Delsarte–Yudin bounds for 31 pure states on ℂP⁴ with the frame potential (1 − r²)⁴

N = 31 pure states of a system with 5 levels act as classical particles. Unit vectors x and y have the distance r = √(1 − |⟨x,y⟩|²). The energy E sums (1 − r²)⁴ over all 465 pairs, and E₀ is its minimum.

Bounds are rounded outwards (lower ones down, upper ones up). Gaps come from the printed bounds.

With t = |⟨x,y⟩|², a pair has f(t) = t⁴. The zonal polynomials of ℂP⁴ are P₁ = (5t − 1)/4, P₂ = (21t² − 12t + 1)/10, P₃ = (84t³ − 84t² + 21t − 1)/20, P₄ = (330t⁴ − 480t³ + 216t² − 32t + 1)/35, … By the addition theorem, each structure factor S_k = 1 + (2/31) Σ_pairs P_k(t) is a sum of squares. For h = Σ c_k P_k,
E = 480.5 c₀ − 15.5 h(1) + Σ_pairs (f − h) + 15.5 Σ_(k≥1) c_k S_k,
so E₀ ≥ 480.5 c₀ − 15.5 h(1) if h ≤ f and c₁, c₂, … ≥ 0.

Where should h touch f? The uniform moments are ⟨t^j⟩ = 1/5, 1/15, 1/35, … If S₁ to S_m vanished, a particle's 30 partners would have Σ t^j = 31⟨t^j⟩ − 1 = 26/5, 16/15, −4/35, … up to j = m. Rule m, the Gauss or Radau quadrature for these sums, puts w partners at each root t of a polynomial. As f's derivatives are nonnegative, its Hermite interpolant there is an h ≤ f. Each has c_k ≥ 0, and proves E₀ ≥ 15.5 Σ w f. The last column is the rule's own 1 + Σ w P_(m+1)(t), which no real configuration can make negative. All entries are calculated from the unrounded t and w.
m | polynomial | t (w) | f(t) | lower bound | S_(m+1)
1 | 75t − 13 | 0.173 (30) | 0.0009027 | 0.419 | −0.35
2 | t(39t − 8) | 0 (4.65), 8/39 (25.35) | 0, 0.001771 | 0.6956 | 1.4
At m = 3, 63t² + 114t − 22 has a root outside (0, 1). Rule 2 has S₄ = 1.1, S₅ = 0.75, S₆ = 1.2, S₇ = 0.93, S₈ = 0.99, and nothing negative up to k = 14, so by duality those degrees add nothing.

For an explicit h of degree 2, round the nodes to 0, 0.2, 0.2 (doubled where h is tangent). Calculated unrounded and shown to 6 decimals, f's divided differences are
order 0: 0, 0.0016, 0.0016
order 1: 0.008, 0.032
order 2: 0.12
h = 0.008t + 0.12t(t − 0.2)
= −0.016t + 0.12t²
= 0.0048 + 0.042057 P₁ + 0.057143 P₂.
Here f − h = t(t − 0.2)² f⁽³⁾(ξ)/6 ≥ 0, h(1) = 0.104 and E₀ ≥ 0.694.

The best of 1000 numerical descents has, numerically, 7 kinds of site, with t from 0 to 0.333. Its verified energy gives 0.6956 ≤ E₀ ≤ 0.7694. Relative to the upper bound, the gap is 46% at degree 1 and 9.6% at 2.

Of the remaining gap of 0.0738, Σ (f − h) supplies 72.3% (all shares are uncertified, and from unrounded values). Here the trial's pairs are assigned to the relaxed optimum's nearest shell in t:
r | partners, relaxed | partners, trial | share of gap
0.892 | 25.4 | 25.68 | 70.7%
1.000 | 4.65 | 4.32 | 1.6%
The S_k supply 27.7%. Forbidding P_k at degree 2 adds the last column to the relative gap. A 0 means zero within the solvers' tolerance.
k | c_k | relaxed S_k | trial S_k | share of gap | loss
1 | 0.0439 | 0 | 0.00018 | 0.2% | 90%
2 | 0.0601 | 0 | 0.022 | 27.5% | 36%

No slack term can exceed the gap, so a ground state has every r ≥ 0.65 (by interval bounds on the last f − h; the trial's least is 0.817) and S₁ ≤ 0.0738/(15.5c₁) ≤ 0.11.